Sums of squares for the gap of a qutrit chain with a matrix-product ground state

On an infinite chain with the states |0⟩, |1⟩, |2⟩, Ω has amplitudes ⋯A(s₁)A(s₂)⋯, where
A(0) = [[1,0], [1,1]]
A(1) = [[0,1], [−1,0]]
A(2) = [[1,0], [−1,0]]
In H = Σhᵢ, each h projects 2 adjacent sites on the kernel of their density matrix in Ω. Bound the bulk gap Δ.

All bounds are rounded outwards (lower ones down, upper ones up). The percentage width comes from the printed bounds, as does the factor after “at least”, which is rounded down.

The entries of A(s₁)A(s₂) give the 2-site states that occur in Ω:
(1,1): |00⟩ + |02⟩ + |10⟩ − |11⟩ − |12⟩ + |20⟩ + |22⟩
(1,2): |01⟩ + |10⟩ + |21⟩
(2,1): 2|00⟩ − |01⟩ − |10⟩ − |12⟩ − |20⟩ − |22⟩
(2,2): |00⟩ + |01⟩ − |11⟩ − |21⟩
They span 4 of 9 dimensions. Products of length 2 span all 2×2 matrices and 3 sites have exactly 4 zero-energy states. So on any longer stretch those differ only by their end indices, and Ω is the infinite chain's only one. The range of h is the orthogonal complement, spanned by these orthogonal vectors (squared norms in brackets):
φ₁ = |20⟩ − |22⟩ (2)
φ₂ = |02⟩ − |10⟩ − |11⟩ + |12⟩ + |21⟩ (5)
φ₃ = 2|00⟩ + 2|11⟩ + 2|12⟩ + |20⟩ + |22⟩ (14)
φ₄ = |00⟩ − 4|01⟩ − 5|02⟩ + 3|10⟩ − 4|11⟩ + 3|12⟩ + |21⟩ (77)
φ₅ = 5|00⟩ + 35|01⟩ − 91|02⟩ − 84|10⟩ − 9|11⟩ − 51|12⟩ + 55|20⟩ + 49|21⟩ + 55|22⟩ (27720)

The transfer map E(X) = ΣA(s)XA(s)ᵀ is [[2,0,0,1], [0,1,−1,0], [0,−1,1,0], [3,1,1,1]] on X₁₁,X₁₂,X₂₁,X₂₂. From x(x − 2)(x² − 3x − 1) = 0 its top eigenvalue is λ = (3 + √13)/2, with left eigenvector L = [[1,0.1315], [0.1315,0.4343]] and right R = diag(1, 1.303). The next in modulus is 2, so the correlation length is 1.99.

Upper bound. Superpose, with phases zˣ = e^(ikx), the states in which site x has B in place of A, where B(0) = 2e₁₁ + 2e₁₂ − 3e₂₁, B(1) = −4e₁₁ − e₂₂, B(2) = −e₁₁ − e₂₁ in matrix units eᵢⱼ. A term of H feels only the copies with B under it, and each φ contributes (from unrounded λ, L and R, here and below):
φ | N = ⟨φ|BA + zAB⟩ | tr(N†LNR)/‖φ‖²
φ₁ | 3ze₁₁ + 2ze₁₂ − 3ze₂₁ − 2ze₂₂ | 8.3227
φ₂ | −3ze₁₁ + (3+z)e₁₂ + (−2+z)e₂₁ + 2ze₂₂ | 5.2717 + 1.9426 cos k
φ₃ | (−2+3z)e₁₁ + (−4+4z)e₁₂ + (−4+7z)e₂₁ + 2ze₂₂ | 6.8247 − 6.2561 cos k
φ₄ | (−12+7z)e₁₁ + (9+6z)e₁₂ + (8+10z)e₂₁ + 8e₂₂ | 6.1127 + 0.54280 cos k
φ₅ | (380+123z)e₁₁ + (67+129z)e₁₂ + (172+259z)e₂₁ + (−70+33z)e₂₂ | 9.3015 + 6.5363 cos k
The sum 35.83 + 2.766 cos k, over λ²tr(LR) = 17.08, is the energy per site: 2.260 at k = 0. Less their component 0.135 along Ω, copies 0,1,2,3 sites apart overlap by 5.75, 3.08, 2.04, 1.24, and the Fourier sum of all overlaps is the squared norm per site, 22.26. So Δ ≤ 0.102. The single mode Σₓe^(ikx)(Oₓ − ⟨O⟩)Ω with O = |0⟩⟨1| and k = 0 gives 0.420. Optimizing B on 1, 2, 3, 4, 5 sites (8, 24, 72, 216, 648 parameters, 2 s) gives Δ ≤ 0.1000, 0.09833, 0.09829, 0.09829, 0.09829 at k = 0.

A short certificate, checked exactly, is M = 0.5{h₁,h₂} + 0.5{h₂,h₃} + {h₁,h₃} + 0.25h₁ + 0.5h₂ + 0.21h₃ ≥ 0, with h² = h. The anticommutators have total weight 1 at each distance up to 2, as in H², and farther terms commute and have products ≥ 0. So the translates of M add up to at most H² − 0.04H, and Δ ≥ 0.04.

Lower bounds. Let εₘ be the least nonzero level of m consecutive terms with open ends. Terms more than 1 apart commute, so their products are ≥ 0, and ‖h‖ ≤ 1. Squaring the block and adding its translates, as Knabe did, then gives Δ ≥ (mεₘ − 1)/(m − 1), which no length below makes positive. Gosset and Mozgunov's weights j(m + 1 − j) on the terms give (25/21)(ε₄ − 1/5) at m = 4. More flexibly, a semidefinite program makes Σᵢⱼhᵢhⱼ/(m − |i − j|) − γΣhᵢ/m + Y⊗1 − 1⊗Y ≥ 0 on the block, where Y acts on the excited states of m − 1 terms, within each class of strings that they connect. Over all translates Y cancels and only distant products are missing, so H² ≥ γH and Δ ≥ γ.
m | largest matrix | εₘ ≥ | Gosset–Mozgunov | unknowns in Y | γ | seconds
2 | 27 | 0.4365 | none | 15 | fails (≈ −0.018) | 0.01
3 | 81 | 0.3142 | 0.0197 | 276 | 0.0968 | 0.1
4 | 243 | 0.2433 | 0.0515 | 3003 | 0.09795 | 10

What mattered at m = 3. Each version of that inequality is limited by a worst block state (uncertified), whose products at distance 0, 1, … add up to about the best γ, in units of its energy. With Y = 0 it has 24.6, 50.8, 24.6% of its energy on successive terms, whereas Y forces equal shares.
version | products by distance | γ
Y = 0 | 1.000, −1.030, 0.014 | none
no products beyond distance 1 | 1.0000, −0.9438 | 0.0561
full | 1.0000, −0.9176, 0.0145 | 0.0968

So 0.09795 ≤ Δ ≤ 0.09829, a width of 0.35% of the upper bound. The level ε₄ exceeds Δ by a factor of at least 2.4. A ring of 9 sites has gap 0.0984 (uncertified), but these bounds are for the infinite chain.